Density-matrix conditions for a seven-site cluster with 12 bonds in the Hubbard model

The seven sites have one orbital each, and the 12 bonds are 1–2–3–4–5, 1–4, 1–5, 1–6, 1–7, 2–5, 2–6, 2–7 and 3–5. The Hamiltonian is H = −Σ tᵢⱼhᵢⱼ + U Σ nᵢ↑nᵢ↓, where hᵢⱼ = Σσ (c†ᵢσ cⱼσ + h.c.) hops along a bond. The hopping tᵢⱼ is 2 on 1–4 and 2–3, and 1 on the other bonds, with U = 4.

We bound E₀, the lowest energy of this finite lattice model with seven electrons and any spin, by minimizing ⟨H⟩ under conditions that every two-electron density matrix obeys. The dual solutions are verified in interval arithmetic.

Bounds are rounded outwards (lower ones down, upper ones up, after a tiny safety margin that can shift even round values). Gaps, gains and their percentages come from the printed numbers.

The one-electron levels are −4.404, −1, −0.818, 0, 1, 2.222 and 3, so seven free electrons leave an open shell, with one in the orbital at 0. The best determinant found gives E₀ ≤ −6.271 and a Lanczos vector of spin 1/2 over 1225 determinants gives E₀ ≤ −7.122, a correlation energy of 0.851.

Averaged over spin rotations and the four permutations of the sites that preserve H, the one- and two-electron density matrices have 245 distinct entries, which fix ⟨H⟩ and are tied by ⟨Σnᵢ⟩ = 7 and ⟨c†c(Σnᵢ − 7)⟩ = 0. Condition D asks for ⟨A†A⟩ ≥ 0 for every combination A of products cc, which gives blocks of 28 singlet and 21 triplet pairs. Alone, it lets all 21 electron pairs take the ground state of two electrons with the one-body terms divided by 6. That energy is at least −1.2622 for a singlet and −0.9007 for a triplet, so E₀ ≥ 21×(−1.2622) = −26.5062. This puts 6.31 electrons in one orbital.

Q does the same for c†c†, and G for c†c less a constant, with 49 charge and 49 spin operators. T1 and T2 ask for ⟨A†A + AA†⟩ ≥ 0 with A made of ccc or of c†cc, in which three-electron terms cancel; T2 has 343 spin-½ and 147 spin-3/2 operators. Symmetry splits the blocks further.

conditions | largest block | seconds | E₀ ≥ | gap/correlation energy
DQ | 14 | 0.1 | −8.578 | 171%
DG | 21 | 0.2 | −7.574 | 53%
DQG | 21 | 0.2 | −7.496 | 44%
DQG + T1 | 40 | 0.5 | −7.278 | 18%
DQG + T2 terms within a bond | 34 | 0.3 | −7.491 | 43%
DQG + T2 terms on any two sites | 55 | 0.3 | −7.417 | 35%
DQG + T1 + T2 | 124 | 2.3 | −7.212 | 11%
DQG at Sᶻ = ½, without the spin average | 41 | 0.6 | −7.403 | 33%

The optima found violate the missing conditions by these lowest eigenvalues, for A with a unit vector of coefficients over distinct products of spin orbitals.

optimum | Q (singlet, triplet) | G (charge, spin) | T1 (spin ½, 3/2) | T2 (spin ½, 3/2)
D | −2.3, −2.3 | −3.1, −16 | −2.4, −2.4 | −16, −16
DQ | imposed | −0.30, −0.31 | −0.12, −0.063 | −0.40, −0.33
DG | −0.086, −0.010 | imposed | −0.10, −0.035 | −0.15, −0.050
DQG | imposed | imposed | −0.035, −0.026 | −0.046, −0.046
DQG + T1 | imposed | imposed | imposed | −0.018, −0.021

A most violated T2 operator at the DQG optimum has 0%, 48% and 52% of its weight on one, two and three sites. Of the 0.284 that T1 and T2 gain together, T1 alone brings 77% and T2 within bonds 2%. Taking one block out of DQG lowers its unrounded bound by 0.264 for G's spin block, 0.096 for D's singlets, 0.085 for G's charge block, 0.066 for Q's singlets, 0.003 for D's triplets and 0.003 for Q's triplets. Some of the uncertified optimal moments compare with the symmetry-averaged trial state's as follows.

moment | DQ | DQG | all five | trial state
⟨n₁⟩ | 1.023 | 1.024 | 1.025 | 1.029
⟨n₃⟩ | 0.990 | 0.993 | 0.984 | 0.981
⟨n₅⟩ | 0.889 | 0.899 | 0.909 | 0.904
⟨n₆⟩ | 1.043 | 1.034 | 1.036 | 1.038
⟨n₁↑n₁↓⟩ | 0.108 | 0.158 | 0.175 | 0.185
⟨n₃↑n₃↓⟩ | 0.082 | 0.130 | 0.139 | 0.145
⟨n₅↑n₅↓⟩ | 0.044 | 0.066 | 0.080 | 0.084
⟨n₆↑n₆↓⟩ | 0.084 | 0.092 | 0.100 | 0.106
⟨h₁₂⟩ | 0.158 | 0.175 | 0.167 | 0.156
⟨h₁₄⟩ | 1.287 | 1.317 | 1.364 | 1.392
⟨h₁₅⟩ | 0.248 | 0.308 | 0.237 | 0.215
⟨h₁₆⟩ | 0.765 | 0.726 | 0.719 | 0.724
⟨h₃₄⟩ | −0.081 | −0.009 | −0.033 | −0.078
⟨S₁·S₂⟩ | 0.021 | 0.012 | 0.016 | 0.025
⟨S₁·S₄⟩ | −0.552 | −0.329 | −0.326 | −0.322
⟨S₁·S₅⟩ | 0.035 | 0.027 | 0.054 | 0.061
⟨S₁·S₆⟩ | −0.260 | −0.150 | −0.146 | −0.140
natural occupation 3 | 1.872 | 1.733 | 1.733 | 1.754
natural occupation 4 | 0.996 | 0.983 | 1.000 | 1.000
natural occupation 5 | 0.128 | 0.286 | 0.268 | 0.236

As U varies, the first three rungs give these lower bounds.

U | best determinant | trial spin | E₀ ≤ | DQ | DG | DQG | last gap/correlation energy
−4 | −19.876 | 1/2 | −20.541 | −84.001 | −21.862 | −21.766 | 184%
1 | −10.778 | 1/2 | −10.846 | −11.052 | −10.891 | −10.876 | 44%
2 | −9.152 | 1/2 | −9.422 | −10.029 | −9.574 | −9.536 | 42%
4 | −6.271 | 1/2 | −7.122 | −8.578 | −7.574 | −7.496 | 44%
8 | −3.424 | 1/2 | −4.539 | −6.831 | −5.295 | −5.188 | 58%
16 | −1.741 | 1/2 | −2.558 | −5.024 | −3.264 | −3.164 | 74%